A band-filling lower bound for the Hubbard model on the zigzag ladder at n = 5/6

Spin-½ electrons move on an infinite one-dimensional lattice. The bonds are of two types:
  α (first neighbours): j–(j+1), with t = 1
  β (second neighbours): j–(j+2), with t = 0.8
Each site has four bonds.

  H = −Σ_bonds t T_ij + Σ_sites U d_i,

with T_ij = Σ_σ (c†_iσ c_jσ + h.c.), n_i = n_i↑ + n_i↓ and d_i = n_i↑ n_i↓. Here U = 2. There are n = 5/6 electrons per site, and e is the ground-state energy per site. How well does Pauli's principle for the Hubbard operators bound e?

Bounds are rounded outwards (lower ones down, upper ones up). Gaps and percentages come from the printed numbers.

All sites are equivalent, so a ground state averaged over lattice symmetries and spin rotations has ⟨n_iσ⟩ = 5/12. Split c_σ into ξ_σ = c_σ(1 − n_−σ) and η_σ = c_σ n_−σ. Their mean anticommutators are 7/12 and 5/12, with no cross term. On a site Σ_σ η†η = 2d and ξ†η = 0, so for any μ and λ, H − μN is a quadratic form in (ξ, η). Each level ε of the hopping matrix gives it the block [[ε − μ, ε − λ], [ε − λ, ε − μ + 1]]. Since 0 ≤ A†A ≤ {A, A†} for any sum A of these operators, the matching block of occupations lies between 0 and diag(7/12, 5/12). Its least energy f is the sum of the negative eigenvalues of that diagonal matrix times the form's block. They solve E² − τE + D = 0, with τ the product's trace and D its determinant. With both spins,
  e ≥ (5/6)μ + 2 avg f(ε),
where avg is the mean over the levels.

The band is ε = −2 cos k − 1.6 cos 2k. Let w sum the products of t over the walks of j steps from the origin to each site. By j:
    1: 1 on (−1), (1); 0.8 on (−2), (2). Σw² = 3.28.
    2: 3.28 on (0); 1.6 on (−3), (−1), (1), (3); 1 on (−2), (2); 0.64 on (−4), (4). Σw² = 23.8176.
    3: 6.84 on (−1), (1); 6.336 on (−2), (2); 4.8 on (0); 2.92 on (−3), (3); 2.4 on (−4), (4); 1.92 on (−5), (5); 0.512 on (−6), (6). Σw² = 233.37088.
    4: 23.8176 on (0); 18.944 on (−1), (1); 15.744 on (−3), (3); 15.52 on (−2), (2); 10.3184 on (−4), (4); 5.248 on (−5), (5); 3.84 on (−6), (6); 2.048 on (−7), (7); 0.4096 on (−8), (8). Σw² ≈ 2568.8.
    5: 67.088 on (−1), (1); 62.72 on (0); 61.9968 on (−2), (2); 45.192 on (−3), (3); 36.48 on (−4), (4); 28.392 on (−5), (5); 15.8784 on (−6), (6); 8.448 on (−7), (7); 5.12 on (−8), (8); 2.048 on (−9), (9); 0.32768 on (−10), (10). Σw² ≈ 29689.
The moment M_j = avg ε^j is (−1)^j w at the start, and M_2j = Σw². These and longer walks give M_1 = 0, M_2 = 3.28, M_3 = −4.8, M_4 = 23.8176, M_5 = −62.72, M_6 = 233.37088, M_7 = −735.7056 and M_8 ≈ 2568.8. Numbers marked ≈ are rounded from exact fractions, which the later steps use.

A site's |t| add up to 3.6, so x = ε/3.6 lies in [−1, 1], and any polynomial p(x) ≤ f there gives a bound. It suffices that p ≤ 0, p ≤ τ and p² − τp + D ≥ 0, which exact root isolation confirms. The mean of x^j is M_j/3.6^j, shown rounded where it is long.
  μ = 0, λ = −0.4: τ = ε + 5/12, D = (7/144)ε − 7/180, p = −1.735x² + 1.474x − 0.314, and 0 + 2(−0.314 − 1.735 × 41/162) gives e ≥ −1.5063.
  μ = 0.6, λ = 0.2: τ = ε − 11/60, D = (7/144)ε − 49/720, p = 0.129x⁴ − 1.093x³ − 2.27x² + 2.306x − 0.493, and 0.5 + 2(−0.493 − 2.27 × 41/162 − 1.093 × (−25/243) + 0.129 × 0.141804) gives e ≥ −1.3736.
  μ = 0.4, λ = 0: τ = ε + 1/60, D = (7/144)ε − 7/120, p = −2.059x⁶ − 0.13x⁵ + 3.938x⁴ − 0.052x³ − 3.521x² + 1.935x − 0.3, and 1/3 + 2(−0.3 − 3.521 × 41/162 − 0.052 × (−25/243) + 3.938 × 0.141804 − 0.13 × (−0.103727) − 2.059 × 0.107209) gives e ≥ −1.3359.
For the last, with each entry rounded from its exact value:
ε | τ | D | roots | f | p
−3.6 | −3.583 | −0.233 | −3.647, 0.064 | −3.647 | −3.695
−2.7 | −2.683 | −0.190 | −2.752, 0.069 | −2.752 | −2.799
−1.8 | −1.783 | −0.146 | −1.862, 0.078 | −1.862 | −1.923
−0.9 | −0.883 | −0.102 | −0.987, 0.103 | −0.987 | −0.988
0 | 0.017 | −0.058 | −0.233, 0.250 | −0.233 | −0.300
0.9 | 0.917 | −0.015 | −0.016, 0.932 | −0.016 | −0.022
1.8 | 1.817 | 0.029 | 0.016, 1.800 | 0 | −0.009
2.7 | 2.717 | 0.073 | 0.027, 2.690 | 0 | −0.003
3.6 | 3.617 | 0.117 | 0.033, 3.584 | 0 | −0.189

Upper bounds come from trial states. Uncorrelated sites, filled at random so as to minimize just the on-site terms, have energy 0. A Hartree–Fock state (local spins up to 0.05, a net spin of 0.05 per site) gives e ≤ −1.1562. Matrix-product states of bond dimension 16, 40 and 100 give e ≤ −1.1837, −1.1932 and −1.2005. A gap is the distance from a lower bound to −1.2005, relative to the energy 1.2005 gained over the uncorrelated sites.

Higher degrees use longer walks:
highest degree allowed | μ | λ | lower bound | gap | seconds
2 | 0 | −0.4 | −1.5063 | 25% | 0.2
4 | 0.6 | 0.2 | −1.3736 | 14% | 0.2
6 | 0.4 | 0 | −1.3359 | 11% | 0.2
8 | 0.6 | 0.18 | −1.2947 | 7.8% | 0.3
12 | 0.59 | 0.17 | −1.2877 | 7.3% | 0.4
16 | 0.61 | 0.2 | −1.2846 | 7.0% | 0.5
24 | 0.61 | 0.2 | −1.2834 | 6.9% | 1

Bounding the two parts of H separately gives −1.5145 for the free band (at degree 24) and 0 for the on-site term, a gap of 26%. The table's last row closes 74% of that. With λ = μ, so that no multiple of ξ†η = 0 is added to H − μ Σ c†c, degree 24 gives −1.3973 in place of −1.2834.

Anderson's bound instead spreads one cell of H − μN over equivalent terms of an operator h on the sites 0 1 2 3 4 5, numbered from 1, and takes its lowest level over all particle numbers. The best weights, at μ = 1.13, round to
  h = −0.24(T_12 + T_56)/2 − 0.48(T_23 + T_45)/2 − 0.28 T_34 − 0.27(T_13 + T_46)/2 − 0.53(T_24 + T_35)/2 + 0.16(d_1 + d_6)/2 + 0.6(d_2 + d_5)/2 + 1.24(d_3 + d_4)/2 − 0.12(n_1 + n_6)/2 − 0.28(n_2 + n_5)/2 − 0.73(n_3 + n_4)/2.
With 0, 1, 2, … electrons the lowest levels are about 0.00, −0.99, −1.86, −2.08, −2.265, −2.267, −2.257, −2.21, −2.14, −1.83, −1.42, −0.84, −0.26. The proved minimum gives e ≥ −2.2667 + 1.13 × 5/6 ≥ −1.3251. A separate certificate, not shown, has less rounded coefficients, and its own minimum over all particle numbers gives −1.3248.
Below, n varies, and new upper bounds are from mean-field states.
n | separate parts | degree 24 | cluster | upper bound
1/4 | −0.8492 | −0.8378 | −0.8775 | −0.8161
1/2 | −1.4129 | −1.3270 | −1.4019 | −1.2846
3/4 | −1.5427 | −1.3512 | −1.4166 | −1.2551
5/6 | −1.5145 | −1.2834 | −1.3248 | −1.2005
1 | −1.4260 | −1.0800 | −1.1001 | −0.9184
The cluster never beats the degree-24 bound here.

Result: −1.2834 ≤ e ≤ −1.2005, a gap of 6.9%. The lower bound comes from band filling at degree 24, by a separate certificate that is not shown. The best mean-field energy found, −1.1562, is too high by 0.0443 to 0.1272.